The Ising ferromagnet in a field on a three-dimensional net with coordination 3, 5 and 6, from its Lee–Yang zeros

The infinite net has sites A to E in each cell (r₁,r₂,r₃). The bonds are A–A(0,0,1), A–B, A–C, A–E(0,−1,0), B–B(0,0,1), B–D, B–E(1,−1,0), C–D, C–E, D–D(0,0,1), D–E(1,0,0), E–E(0,0,1) and their translates, where a bare letter means cell 0. Relative to all spins up, each bond of unlike spins has weight u = e^(−2βJ) = 1/2, and each down spin z = e^(−2βh) = 2/3. Bound p = lim (ln Z)/N per site.

Bounds are rounded outwards (lower ones down, upper ones up), and the table's gaps come from the printed numbers.

By Lee and Yang all zeros lie at z = e^(iθ), so p is the mean of g(x) = ½ ln(1/9 + (2/3)x) over x = 2 − 2cos θ in [0, 4], and g's derivatives alternate in sign. The cluster expansion p = Σ bₖzᵏ gives cₖ = ⟨cos kθ⟩ = −k bₖ, and then ⟨x⟩ = 2 − 2c₁, ⟨x²⟩ = 6 − 8c₁ + 2c₂, and so on.

A cell has one site of coordination 3, three sites of coordination 5 and one site of coordination 6, twelve bonds, no triangles and six four-rings. Expanding the density of down spins on Weitz's tree of self-avoiding walks gives, per cell of five sites:
5b₁ = u³ + 3u⁵ + u⁶, so c₁ = −3/64
5b₂ = (3/2)u⁶ + u⁷ + 3u⁸ + 2u⁹ − (11/2)u¹⁰ − 3u¹¹ − (3/2)u¹², so c₂ = −65/4096
5b₃ = (16/3)u⁹ + 6u¹⁰ − 24u¹³ − 21u¹⁴ + 11u¹⁵ + 12u¹⁶ + 9u¹⁷ + (10/3)u¹⁸, so c₃ ≈ −0.007599
5b₄ = 3u¹⁰ + 2u¹¹ + (47/4)u¹² + 30u¹³ − (43/2)u¹⁴ − 58u¹⁵ − (159/2)u¹⁶ − 74u¹⁷ + 123u¹⁸ + 170u¹⁹ + (77/4)u²⁰ − 40u²¹ − (97/2)u²² − 30u²³ − (35/4)u²⁴, so c₄ ≈ −0.005083
5b₅ = 19u¹³ + 31u¹⁴ + (51/5)u¹⁵ + 72u¹⁶ − 117u¹⁷ − 490u¹⁸ − 254u¹⁹ + 166u²⁰ + 862u²¹ + 1156u²² − 264u²³ − 1152u²⁴ − (2902/5)u²⁵ − 14u²⁶ + 220u²⁷ + 206u²⁸ + 105u²⁹ + (126/5)u³⁰, so c₅ ≈ −0.003105
The next cₖ are about −0.00224, −0.00160, −0.00120, −0.000892.

For k = 0, 1, …, the moments mₖ = ⟨xᵏ⟩ begin 1, 67/32, 12991/2048, 347849/16384, then about 74.4727, 268.467. The means of (4 − x)xᵏ begin 61/32, 4161/2048, 67863/16384, then about 10.4513, 29.4236. These means, and the rules and series below, use the unrounded cₖ.

A Gauss, Radau or Lobatto rule replaces the spectrum by a few weighted nodes with the same moments up to order K, fixing none, one or both ends of x's range as nodes. The others are the roots of a polynomial that is orthogonal under the weight which vanishes at those ends. The rule integrates a Hermite interpolant of g, whose remainder has one sign, so rules with a node at 0 give lower bounds and the others upper bounds.
K = 1: Lobatto gives (61/128) g(0) + (67/128) g(4) ≈ −0.524 + 0.267, so p ≥ −0.257.
   Gauss gives g(67/32), so p ≤ 0.206.
K = 2: Radau gives 0.3089 g(0) + 0.6911 g(3.030) ≈ −0.339 + 0.261, so p ≥ −0.078.
   Radau gives 0.6497 g(1.066) + 0.35033 g(4) ≈ −0.0638 + 0.1790, so p ≤ 0.116.
K = 3: Lobatto gives 0.2274 g(0) + 0.5081 g(2.039) + 0.2645 g(4) ≈ −0.250 + 0.098 + 0.135, so p ≥ −0.017.
   Gauss, from the roots of 8218624x² − 33343936x + 17680983, gives 0.4767 g(0.6272) + 0.5233 g(3.430) ≈ −0.1517 + 0.2288, so p ≤ 0.078.
K = 4: Radau, from the roots of x² − 5.042x + 5.134, gives 0.1795 g(0) + 0.3988 g(1.416) + 0.4217 g(3.626) ≈ −0.1972 + 0.0107 + 0.1956, so p ≥ 0.009.
   Radau, from the roots of x² − 3.0541x + 1.0823, gives 0.37496 g(0.4092) + 0.41316 g(2.645) + 0.2119 g(4) ≈ −0.179 + 0.130 + 0.108, so p ≤ 0.059.

Gaps are relative to the last row's midpoint, p ≈ 0.0359.
K | p ≥ | p ≤ | gap/p
5 | 0.021 | 0.049 | 78%
6 | 0.027 | 0.044 | 47%
7 | 0.0312 | 0.0404 | 26%
8 | 0.0331 | 0.0386 | 15%
9 | 0.0342 | 0.0375 | 9.2%
These rules and 9 exact moments took 6 s. Up to K = 3 the lower rules don't beat the trivial p ≥ 0. The cluster expansion begins with about 0.03125 + 0.003526 + 0.0007505 + 0.0002510 ≈ 0.03578. Over a range of z, until the bounds grow wide, K = 8 gives:
z | p ≥ | p ≤
1/10 | 0.004769 | 0.004770
1/4 | 0.012259 | 0.012261
1/2 | 0.02563 | 0.02605
2/3 | 0.0331 | 0.0386

The magnetization is M = ⟨(5/9)/(1/9 + (2/3)x)⟩. That function's derivatives have the opposite signs, so the K = 9 rules swap sides and give 0.884 ≤ M ≤ 0.948. Using only |cₖ| ≤ 1 beyond order 9 would leave a gap of 0.0090 in p, 2.7 times the one in the row K = 9.